Weighted clusters for the spin-1/2 Heisenberg model on the Kekulé honeycomb lattice, J = (0.5, 1)

Spins 1/2 sit on the infinite Kekulé honeycomb lattice. Its 2D cell has six sites (A1 to A6), and A6(0,−1) is A6 shifted by (0,−1) cells. Each cell's nine bonds form two symmetry classes:
class 1, J₁ = 0.5: A1–A2, A1–A4, A2–A3, A3–A6, A4–A5, A5–A6 (making hexagons)
class 2, J₂ = 1: A1–A6(0,−1), A2–A5(1,−1), A3–A4(1,0) (making dimers)
H = Σ J Sᵢ·Sⱼ counts each bond once, with ħ = 1. Bound the ground-state energy per site, e.

Bounds are rounded outwards (lower ones down, upper ones up). Unless stated otherwise, gaps and percentages come from the printed numbers.

Let c₁, c₂ be the means of ⟨S·S⟩ over each class. Then e = 0.5 c₁ + 0.5 c₂. Adding angular momenta shows c₁ + c₂ ≥ −1 on a two-arm star (A1, A2, A6(0,−1)). Multiplying by 0.5 gives e ≥ −0.5000.

Any state bounds e from above. These repeat a unit along the given cell vectors, perhaps with commuting or disjoint gates on top, so that interval arithmetic can evaluate them on the infinite lattice.
optimized unit | repeated by | e ≤
six unentangled spins | (1,0) (0,1) | −0.25 + 10⁻⁶
six spins with 9 commuting gates exp(−iθSᶻSᶻ), one a bond, in local axes | (1,0) (0,1) | −0.3811
one 12-site cluster | (1,0) (1,−2) | −0.3932
two 12-site clusters joined by six 4-site gates | (2,0) (0,2) | −0.4006

For Anderson's cluster bound, spread one cell's total couplings, 3 for c₁ and 3 for c₂, over the matching terms in a cluster, to make an operator W. Averaged over its symmetry copies, ⟨W⟩ = 6e in the ground state, so e ≥ λ/6 for its lowest eigenvalue λ. The weights can be tuned, and other terms added with weights that cancel over equivalent places, since neither changes that average. These are six of 44 clusters tried with tuned weights, each the best trade-off of bound and simplicity in its size range, except V, picked as a weaker contrast:
I, A1 with its three neighbours: A1, A6(0,−1), A2, A4
II, A1 with its three neighbours and four further sites: A1, A6(0,−1), A2, A4, A3(−1,0), A5(1,−1), A3(0,−1), A5(0,−1)
III, a class-2 bond with its four neighbours and five further sites: A1, A6(0,−1), A4, A2, A5(0,−1), A3(0,−1), A2(−1,0), A3(−1,0), A5(1,−1), A4(1,−1), A3
IV, A1 with its three neighbours and eight further sites: A1, A6(0,−1), A2, A4, A3(−1,0), A5(1,−1), A3(0,−1), A5(0,−1), A3, A5, A2(−1,0), A4(1,−1)
V, a class-1 hexagon with its six neighbours: A1, A2, A3, A6, A5, A4, A1(0,1), A3(−1,0), A4(1,0), A6(0,−1), A2(−1,1), A5(1,−1)
VI, a class-2 bond with its four neighbours and eight further sites: A1, A6(0,−1), A2, A4, A3(0,−1), A5(0,−1), A2(−1,0), A3(−1,0), A4(1,−1), A5(1,−1), A3, A5, A2(0,−1), A4(0,−1)

The table has certified lower bounds on e, with the number of free weights in brackets. The gap is from a row's best bound to the best trial state's energy, relative to that energy's magnitude, 0.4006.
cluster | sites | bonds by class | equal weights | tuned weights | added pair terms | added four-site terms | gap | seconds
I | 4 | 2+1 | −0.4452 | none free | none free | none free | 11% | <0.1
II | 8 | 4+3 | −0.4549 | −0.4243 (2) | −0.4209 (7) | −0.4208 (18) | 5.0% | 0.3
III | 11 | 7+5 | −0.4342 | −0.4185 (10) | −0.4157 (41) | not run | 3.8% | 6
IV | 12 | 8+5 | −0.4292 | −0.4168 (5) | −0.4141 (22) | not run | 3.4% | 0.9
V | 12 | 6+6 | −0.4303 | none free | none free | none free | 7.4% | 0.1
VI | 14 | 10+5 | −0.4298 | −0.4160 (3) | −0.4139 (12) | not run | 3.3% | 2
On VI, tuned weights close 47% of the gap from −0.4298 and added pair terms 7.2%. The 11 sites of III beat the 12 of V by 0.0146.

Number the sites of IV from 1 to 12. Each row's terms share its weight evenly.
for | terms | equal weight | mean in a ground state of that W | tuned weight
c₁ | 1–3, 1–4 | 0.75 | −0.210 | 1.5
c₁ | 2–7, 2–8 | 0.75 | −0.220 | 1.1
c₁ | 3–9, 4–10 | 0.75 | −0.352 | 0.3
c₁ | 5–11, 6–12 | 0.75 | −0.251 | 0.1
c₂ | 1–2 | 0.6 | −0.588 | 1.9
c₂ | 3–6, 4–5 | 1.2 | −0.557 | 0.8
c₂ | 7–12, 8–11 | 1.2 | −0.648 | 0.3
Equal weights let c₁ be −0.352 on 3–9 but −0.210 on the equivalent 1–3. Tuning gives these two terms the weights 0.15 and 0.75, and both means become −0.213 in a mixture of the tuned W's lowest states. For total Sᶻ = 0, 1, 2, 3, 4, W's lowest levels are −2.5007, −2.5007, −2.3906, −2.2398, −1.7368, and no other sector goes below the least of them. With these rounded weights, interval Cholesky factorization proves W ≥ −2.5007, so e ≥ −0.4168.

That optimum still tells apart operators that the lattice makes equivalent. Added terms equalize the sets (a) and (b) in turn, each the best of up to four tried, using nine of the 17 further free weights.
set | added terms | mean just before its turn | weight
(a) | S·S on 1–9, 1–10 | 0.090 | −0.26
(a) | S·S on 3–4 | 0.111 | 0.08
(a) | S·S on 7–8 | 0.158 | 0.16
(a) | S·S on 9–10 | 0.234 | 0.02
(b) | S·S on 1–5, 1–6 | 0.145 | −0.01
(b) | S·S on 1–7, 1–8 | 0.148 | 0.12
(b) | S·S on 2–3, 2–4 | 0.148 | 0.01
(b) | S·S on 2–11, 2–12 | 0.143 | −0.51
(b) | S·S on 3–12, 4–11 | 0.156 | −0.01
(b) | S·S on 5–8, 6–7 | 0.157 | 0.11
(b) | S·S on 5–10, 6–9 | 0.171 | 0.29
The seven earlier weights are now 1.49, 1.07, 0.37, 0.07, 2.25, 0.62, 0.13. With this rounding, W ≥ −2.4854, so e ≥ −0.4143, a gain of 0.0025. With unrounded weights, the two steps bring 61% and 39% of the gain. The table's −0.4141 comes from a separate certificate, with all 22 free weights tuned to seven decimals.

The best lower bound is the table's entry for VI with added pair terms, whose certificate isn't printed. So −0.4139 ≤ e ≤ −0.4006, which is 0.1506 to 0.1639 below the unentangled state's −0.25. Quantum Monte Carlo on 864 sites at temperature 1/40 gives an uncertified −0.4071 ± 0.0001, 51% of the way from the lower bound to the upper.
uncertified mean | optimum of cluster VI | best trial state | difference × coefficient in e
c₁ | −0.1972 | −0.1325 | 0.0324
c₂ | −0.6304 | −0.6688 | −0.0192
The last column adds up to 0.0132, which differs from cluster VI's gap of 0.0133 owing to rounding.

Retuning cluster IV, without added terms, at other values of J₁ gives these bounds, beside its uncertified means:
J₁ | e ≥ | c₁ | c₂
−0.1 | −0.3760 | 0.02 | −0.75
0.1 | −0.3761 | −0.02 | −0.75
0.3 | −0.3868 | −0.09 | −0.72
0.7 | −0.4712 | −0.32 | −0.49
0.9 | −0.5414 | −0.38 | −0.41
1.3 | −0.7022 | −0.42 | −0.31
Used as a trial state at another J₁, the original ground state has energy e + (c₁)(J₁ − 0.5), which can't be below that row's bound. Since e ≤ −0.4006, J₁ = 0.9 gives c₁ ≥ (−0.5414 + 0.4006)/0.4 ≥ −0.352 and J₁ = 0.3 gives c₁ ≤ (−0.3868 + 0.4006)/(−0.2) ≤ −0.069.